Is there a complete gap above band 2 of a tetragonal lattice with space group P4/nmm?

An atom in the infinite continuum has H = −∇² + V with

V = cos z − 1.5 (sin x sin z + sin y sin z).

The coordinates are the phases bᵢ·r of the cell's reciprocal basis, so ∇² = ∂x² + ∂y² + 1.5∂z², with energies in units of ħ²b₁²/2m. Reciprocal vectors G = (h, j, l) have integer entries, and |G|² = h² + j² + 1.5l². Bound Δ = min E₃(k) − max E₂(k), over the whole Brillouin zone of the primitive cell.

Bounds are rounded outwards (lower ones down, upper ones up), and squared distances are rounded up. Percentages and bounds on Δ come from the printed numbers, unless marked “before rounding” or “by slope”.

Term by term V ≥ −(1×1 + 1.5×2) = −4, and subdividing the cell proves V ≥ v = −3.17.

Symmetry and time reversal leave 1/16 of the zone, a polyhedron with corners Γ = (0, 0, 0), X = (1/2, 0, 0), Z = (0, 0, 1/2), M = (1/2, 1/2, 0), R = (1/2, 0, 1/2) and A = (1/2, 1/2, 1/2), where |k|² ≤ 7/8. Plane waves up to a cutoff give upper bounds. On the rest H(k) ≥ d(G) = (|G| − |k|max)² − 3.17. If every d exceeds 0.7, subtracting Σ V|G⟩⟨G|V/(d − 0.7) over them (Schur) gives a lower matrix, whose levels below 0.7 are lower bounds at every k. Where a coarse search puts the edges, the two matrices give:

G² up to | waves | least d | E₂ at Γ | E₃ at M
4 | 31 | (√5 − 0.935)² − 3.17 ≈ −1.5 | ≤ −0.168, no lower bound | ≤ 0.154, no lower bound
7 | 73 | (√8 − 0.935)² − 3.17 ≈ 0.4 | ≤ −0.270, no lower bound | ≤ 0.082, no lower bound
11.5 | 153 | (√13 − 0.935)² − 3.17 ≈ 4.0 | [−0.2892, −0.2849] | [0.0695, 0.0712]
18.5 | 291 | (√19 − 0.935)² − 3.17 ≈ 8.6 | [−0.286243, −0.286215] | [0.070842, 0.070875]

With 291 waves, the symmetry points and corners show that Δ ≤ 0.071 + 0.287 = 0.358:

k | levels for V = 0 | lower bands, roughly | E₂ | E₃
Γ | 0, 1 (×4) | −0.70 | [−0.287, −0.286] | [0.473, 0.474]
X | 1/4 (×2), 5/4 (×4) | −0.51 | [−0.515, −0.514] | [0.426, 0.427]
Z | 3/8 (×2), 11/8 (×8) | −0.63 | [−0.332, −0.331] | [0.554, 0.555]
M | 1/2 (×4) | −0.45 | [−0.446, −0.445] | [0.070, 0.071]
R | 5/8 (×4) | −0.48 | [−0.477, −0.476] | [0.409, 0.410]
A | 7/8 (×8) | −0.42 | [−0.421, −0.420] | [0.160, 0.161]

In between, use that H(k) − |k|² is affine in k. Cut the domain into eight cells and freeze the two lowest states of each centre. Their top Ritz value is at least E₂ and convex in k, so the corners prove E₂ ≤ −0.101:

corners (worst 6 cells) | top Ritz value there
Γ, X, M, (1/4, 1/4, 1/4) | −0.101, −0.395, −0.293, −0.300
Γ, Z, (1/4, 0, 1/4), (1/4, 1/4, 1/4) | −0.138, −0.185, −0.321, −0.309
Γ, X, (1/4, 0, 1/4), (1/4, 1/4, 1/4) | −0.141, −0.379, −0.326, −0.302
(1/4, 1/4, 1/4), Z, R, A | −0.298, −0.152, −0.361, −0.253
(1/4, 1/4, 1/4), X, M, A | −0.324, −0.346, −0.333, −0.186
(1/4, 0, 1/4), Z, R, (1/4, 1/4, 1/4) | −0.324, −0.192, −0.337, −0.297

For E₃, cut the domain afresh, and in each cell add to the lower matrix a large multiple of the projector on the centre's two lowest states. That has rank two, so the least eigenvalue μ is still at most E₃. For any point c, μ − |k − c|² is concave in k, so its least value at the corners bounds the whole cell. With rounded entries this gives E₃ ≥ −0.035:

corners (worst 6 cells) | μ there | c | squared distance to c | least difference
(1/4, 1/4, 0), X, M, (1/4, 1/4, 1/4) | 0.168, 0.370, −0.035, 0.205 | M | 0.125, 0.250, 0, 0.219 | −0.035
(1/4, 1/4, 1/4), (1/2, 1/4, 1/4), M, A | 0.223, 0.196, 0.030, 0.117 | (0.5, 0.5, 0.19) | 0.131, 0.068, 0.055, 0.145 | −0.028
(1/4, 1/4, 1/4), X, M, (1/2, 1/4, 1/4) | 0.180, 0.401, −0.015, 0.227 | (0.49, 0.49, 0.01) | 0.202, 0.241, 0.001, 0.145 | −0.022
(1/4, 1/4, 1/4), Z, R, A | 0.215, 0.401, 0.334, 0.022 | (0.44, 0.44, 0.5) | 0.166, 0.388, 0.198, 0.008 | 0.013
(1/4, 1/4, 1/4), X, R, A | 0.168, 0.383, 0.368, 0.056 | (0.5, 0.38, 0.38) | 0.105, 0.361, 0.166, 0.036 | 0.020
Γ, X, R, (1/4, 1/4, 1/4) | 0.316, 0.364, 0.282, 0.176 | (0.26, 0.06, 0.26) | 0.173, 0.163, 0.148, 0.037 | 0.134

Conversely, E₂ ≥ −0.286243 at Γ and E₃ ≤ 0.070875 at M, so Δ ≤ 0.357118. The slack is the distance to that, as a share of its size. Now bisect the worst cell repeatedly, each half keeping its parent's bound if that is better. Here the corner values and distances aren't rounded. For comparison, the last column uses only that √(E + 3.17) has slope at most 1 in k, with at least as many cells.

cells | max E₂ ≤ | min E₃ ≥ | Δ ≥ | slack | time | Δ ≥, by slope
3 + 3 | 0.043 | −0.111 | −0.154 | 143% | 0.1 s | −3.226
8 + 8 | −0.101 | −0.035 | 0.066 | 82% | 0.4 s | −2.267
40 + 40 | −0.271 | 0.066 | 0.337 | 5.6% | 3.6 s | −1.105
200 + 200 | −0.286213 | 0.070842 | 0.357055 | 0.018% | 16 s | −0.350

So 0.357055 ≤ Δ ≤ 0.357118, and the gap is complete. Before rounding, the cutoff's uncertainty in the two levels behind the upper bound makes up nearly all of this interval. Discarding the cells whose bounds rule them out puts the maximum within 0.059 of Γ and the minimum within 0.05 of M, up to symmetry, so the gap is indirect.

The same proof at other depths gives:

V scaled by | max E₂ | min E₃ | Δ
0.25 | [0.841, 0.842] | [0.468, 0.470] | [−0.374, −0.371]
0.5 | [0.520, 0.521] | [0.381, 0.382] | [−0.140, −0.138]
0.75 | [0.136, 0.137] | [0.245, 0.246] | [0.108, 0.110]
1 | [−0.286243, −0.286213] | [0.070842, 0.070875] | [0.357055, 0.357118]

The gap opens between 0.5 and 0.75 times this depth.